Completing the square for H₆⁵⁺ as a square umbrella

Nucleus 1 (charge 1) is at (0,0,0); nuclei 2–5 (charge 1) are at height z = −1.25, 1.75 from the z axis, at azimuths 0°, 90°, 180° and 270°; nucleus 6 (charge 1) is at (0,0,3). They are held fixed. An electron in ℝ³, at distances r₁, …, r₆ from them, has H = −½Δ − 1/r₁ − … − 1/r₆ in atomic units. We bound its ground energy E from below by an inequality that holds point by point.

Bounds are rounded outwards (lower ones down, upper ones up). Gaps, and the percentages of them closed, come from the printed numbers.

For any real vector field F, ‖∇ψ + Fψ‖² ≥ 0 shows that E is at least the infimum of W = V + ½div F − ½|F|², V being H's potential. With unit vectors uᵢ pointing away from the nuclei, div uᵢ = 2/rᵢ. So F = u₁ + u₂ + u₃ + u₄ + u₅ + u₆ cancels V exactly, but reaches |F| = 6 far away and proves only E ≥ −18.

The point group C₄v makes the sites within {2–5} equivalent. The distances are
site | to 1 | to 2 | to 3 | to 4 | to 5 | to 6
1 | 0 | 2.15 | 2.15 | 2.15 | 2.15 | 3
2 | 2.15 | 0 | 2.47 | 3.5 | 2.47 | 4.60
6 | 3 | 4.60 | 4.60 | 4.60 | 4.60 | 0

Keep those cusps but let F = Σ fᵢuᵢ weaken with tᵢ = rᵢ/(rᵢ + 2.5). Then V + ½div F = Σ [(fᵢ − Zᵢ)/rᵢ + ½uᵢ·∇fᵢ], Zᵢ being the charges. Tuning the coefficients, and then searching among round ones nearby, gives
f₁ = 1 − 1.6t₁ − 0.7t₁² + 1.3t₁(t₂+t₃+t₄+t₅) − 0.6t₁t₆,
f₂ = 1 − 2.2t₂ − 3t₂² + 0.6t₂t₁ + 1.8t₂(t₃+t₅) − 0.7t₂t₄ + 0.7t₂t₆,
f₆ = 1 − 1.7t₆ − 1.2t₆² − 0.7t₆t₁ + 0.4t₆(t₂+t₃+t₄+t₅),
and the others by symmetry. Far away every t is 1, so Σ fᵢ = 3.3 + 4×0 + (−1) = 2.3 and W = −2.645. At some nearer points, in floating point, with W from the two rounded columns before it:
point | all tᵢ | all fᵢ | V + ½div F | ½F² | W
centroid | 0.12 0.44 0.44 0.44 0.44 0.57 | 1.03 0.22 0.22 0.22 0.22 −0.01 | −2.703 | 0.193 | −2.896
midway 1–2 | 0.30 0.30 0.45 0.52 0.45 0.60 | 1.02 0.63 0.19 0.09 0.19 −0.16 | −2.579 | 0.147 | −2.726
midway 2–3 | 0.41 0.33 0.33 0.53 0.53 0.64 | 0.98 0.56 0.56 0.07 0.07 −0.32 | −2.386 | 0.337 | −2.723
midway 1–6 | 0.38 0.57 0.57 0.57 0.57 0.38 | 1.32 −0.001 −0.001 −0.001 −0.001 0.43 | −1.761 | 0.389 | −2.150
midway 2–4 | 0.33 0.41 0.41 0.41 0.41 0.63 | 0.98 0.34 0.34 0.34 0.34 −0.28 | −2.679 | 0.244 | −2.923
At a nucleus W stays finite, but can depend on the direction of approach: −2.88 ± 0.004 at 1, −2.62 ± 0.26 at 2 and −2.35 ± 0.54 at 6. The lowest value that a search finds is −2.928, at the distances 2.3, 2.7, 3.8, 2.7, 0.30, 4.6 from the nuclei. Points prove nothing between them, so interval arithmetic covers space, up to symmetry, with about 40000 boxes, and proves W ≥ −2.93 in all of them and beyond. Hence E ≥ −2.93.

W is concave in the coefficients, so tuning them is a convex problem. The proved floors below come from unrounded coefficients, tuned with a penalty on their size and a margin far away to spare boxes; the last column is the optimum without those, on sample points and uncertified. If ten million boxes give no proof, the penalty is raised, and the table counts only the last try. Gaps are measured from the top of −2.7880 ≤ E ≤ −2.7854, which 16 Sturmian shells give in 1.7 s.
terms in fᵢ | coefficients | E ≥ | gap/(−E) | boxes | time | optimum
tᵢ | 3 | −4.17 | 50% | 2000 | 0.3 s | −4.12
up to tᵢ² | 6 | −3.7 | 33% | 300000 | 0.7 s | −3.67
up to tᵢ⁴ | 12 | −3.09 | 11% | 20000 | 0.4 s | −3.04
up to tᵢ², tᵢtⱼ | 14 | −2.852 | 2.4% | 800000 | 4.1 s | −2.845
up to tᵢ³, tᵢtⱼ | 17 | −2.842 | 2.0% | 2000000 | 8.7 s | −2.838
up to tᵢ⁴, tᵢtⱼ, tᵢ²tⱼ, tᵢtⱼ² | 36 | −2.809 | 0.85% | 2000000 | 12 s | −2.795

From the optimum −3.67, two more powers of tᵢ close 71% of the gap, and the products tᵢtⱼ instead close 93%. In the second row, 51% of the optimum's Lagrange multipliers sit within 0.125 of {2–5}, where W swings over −2.86 ± 0.82 with the direction. With the products that swing is ± 0.14. Leaving out one product and its symmetric partners lowers the optimum −2.845 to −2.913 for t₁t₂ (2.15 apart), −2.908 for t₂t₄ (3.5 apart), −2.893 for t₁t₆ (3 apart), −2.879 for t₂t₆ (4.60 apart) and −2.871 for t₂t₃ (2.47 apart).